Ground-state bootstrap of a triangle of quartic oscillators

On the whole of ℝ³, with ħ = 1, H = 0.5p_x² + 0.25p_y² + 0.5p_z² + V and
  V = (x² + y² + z²) + 0.25(x⁴ + y⁴ + z⁴) + 0.5[(x² − y²)² + (x² − z²)² + (y² − z²)²].
Bound the ground energy E₀ on both sides.

Bounds, including derived ones, are rounded outwards (lower ones down, upper ones up). Widths, growth factors and percentages come from the printed numbers, and keep two significant digits.

Expanded, V = 1.25x⁴ − x²y² − x²z² + 1.25y⁴ − y²z² + 1.25z⁴ + x² + y² + z². The ground state is invariant under z → −z, y → −y, x → −x and (x, z) → (z, x). The partial derivatives of V are
  V_x = 5x³ − 2xy² − 2xz² + 2x
  V_y = −2x²y + 5y³ − 2yz² + 2y
  V_z = −2x²z − 2y²z + 5z³ + 2z
Stationarity, ⟨[H, O]⟩ = 0, gives
  O = xp_x: ⟨p_x²⟩ = 5⟨x⁴⟩ − 2⟨x²y²⟩ − 2⟨x²z²⟩ + 2⟨x²⟩
  O = yp_y: ⟨p_y²⟩ = −4⟨x²y²⟩ + 10⟨y⁴⟩ − 4⟨y²z²⟩ + 4⟨y²⟩
So E₀ = ⟨ε⟩, with ε = 3.75x⁴ − 3x²y² − 3x²z² + 3.75y⁴ − 3y²z² + 3.75z⁴ + 2x² + 2y² + 2z².

Every state has ⟨O†O⟩ ≥ 0, and the ground state also has ⟨O†[H, O]⟩ ≥ 0, as O cannot lower its energy. For O = ∂_x + W, with a polynomial W, these are ⟨P⟩ ≥ 0 and ⟨N⟩ ≥ 0, where
  P = xV_x + W² − W_x, N = ½V_xx − 2WV_x + 0.5W_x² + 0.25W_y² + 0.5W_z², and likewise in the other variables, with their own ⟨p²⟩ from above as the first term of P.

From below:
  O = ∂_x + 1.6x: P₁ = 5x⁴ − 2x²y² − 2x²z² + 4.56x² − 1.6
  O = ∂_y + 2y: P₂ = −4x²y² + 10y⁴ − 4y²z² + 8y² − 2
  O = ∂_z + 1.6z: P₃ = −2x²z² − 2y²z² + 5z⁴ + 4.56z² − 1.6
  ε − 0.5P₁ − 0.25P₂ − 0.5P₃ = 1.25x⁴ − x²y² − x²z² + 1.25y⁴ − y²z² + 1.25z⁴ − 0.28x² − 0.28z² + 2.1
This equals 1.97 + vᵀGv, where the positive pivots of G's Gaussian elimination show that it is a sum of squares:
  v = (z², y², x², 1), G = [1.25, −0.5, −0.5, −0.14; −0.5, 1.25, −0.5, 0; −0.5, −0.5, 1.25, −0.14; −0.14, 0, −0.14, 0.13], pivots ≈ 1.3, 1.1, 0.58, 0.018
Hence E₀ ≥ 1.97.

From above:
  O = ∂_x + 2.8x: N₄ = −28x⁴ + 11.2x²y² + 11.2x²z² − 3.7x² − y² − z² + 4.92
  O = ∂_y + 3.6y: N₅ = 14.4x²y² − 36y⁴ + 14.4y²z² − x² − 6.9y² − z² + 4.24
  O = ∂_z + 2.8z: N₆ = 11.2x²z² + 11.2y²z² − 28z⁴ − x² − y² − 3.7z² + 4.92
  −ε − 0.24N₄ − 0.19N₅ − 0.24N₆ = 2.97x⁴ − 2.424x²y² − 2.376x²z² + 3.09y⁴ − 2.424y²z² + 2.97z⁴ − 0.682x² − 0.209y² − 0.682z² − 3.1672
This equals −3.56 + vᵀGv:
  v = (z², y², x², 1), G = [2.97, −1.212, −1.188, −0.341; −1.212, 3.09, −1.212, −0.1045; −1.188, −1.212, 2.97, −0.341; −0.341, −0.1045, −0.341, 0.3928], pivots ≈ 3.0, 2.6, 1.4, 0.038
Hence E₀ ≤ 3.56.

Give weight 1 to x, y and z and weight 2 to each momentum. Both conditions, for all O up to a total weight, and stationarity, for products of two such O, form a semidefinite program in the moments. Its least and greatest ⟨H⟩ bound E₀, and its duals are checked exactly. The width between the bounds is relative to the zero-point energy, E₀ − min V ≈ 2.43.

constraints | free moments | lower | upper | width | seconds
⟨V⟩ with position moments only | 6 | 0 | none | — | 0.03
weight 2, without ⟨O†[H, O]⟩ ≥ 0 | 6 | 1.99 | none | — | 0.05
weight 2 (13 operators) | 6 | 1.99 | 3.52 | 0.63 | 0.07
weight 3 (32 operators) | 14 | 2.4256 | 2.471 | 0.019 | 0.2
weight 4 (71 operators) | 27 | 2.429289 | 2.42995 | 2.7×10⁻⁴ | 0.3
weight 5 (140 operators) | 49 | 2.42932846 | 2.4293305 | 8.4×10⁻⁷ | 1
weight 6 (259 operators) | 81 | 2.42932873 | 2.42932875 | 8.2×10⁻⁹ | 6

Trial states give E₀ ≤ 2.4323 (Hartree product) and E₀ ≤ 2.42932875 (24 oscillator states a variable). The bootstrap's upper bound passes the first at weight 4.

With constraints left out at weight 4, each bound's distance from the opposite end of the best interval, [2.42932873, 2.42932875], grows by the factor in brackets:

restriction | lower | upper
no O above weight 2 mixes variables | 2.403 (×660) | 2.497 (×110)
⟨O†O⟩ only without momenta | 2.05 (×9500) | 2.517 (×140)
⟨O†[H, O]⟩ ≥ 0 only to weight 3, stationarity kept | 2.4256 (×94) | 2.471 (×67)
no O of weight 4 acts on x or z | 2.4262 (×79) | 2.466 (×59)
no O of weight 4 acts on y | 2.4281 (×31) | 2.444 (×24)

The same constraints bound other means. The further columns are uncertified.

mean of | certified at weight 4 | a loose optimum at weight 2, without ⟨O†[H, O]⟩ ≥ 0 | Hartree product state
x² | [0.23948, 0.23991] | 0.32 | 0.24
y² | [0.18751, 0.18785] | 0.25 | 0.19
x²y² | [0.04672, 0.04696] | 0.080 | 0.045
x²z² | [0.05973, 0.06005] | 0.10 | 0.057
x⁴ | [0.15861, 0.15882] | 0.10 | 0.16
p_x² | [1.05917, 1.05975] | 0.78 | 1.06

O = y + 0.03x²y − 0.1y³ + 0.03yz² has zero mean, ⟨O[H, O]⟩ ≤ 0.2312 and ⟨O²⟩ ≥ 0.1741, so E₁ − E₀ ≤ 1.328 (diagonalization gives 1.324). A Gaussian with variances 0.23, 0.18 and 0.23 gives E₀ ≤ 2.4568, above the best upper bound by 1.1% of the zero-point energy. The harmonic approximation min V + ½Σω, with min V ≈ 0 and ω ≈ 1, 1.41, 1.41, gives 1.91, which is provably too low.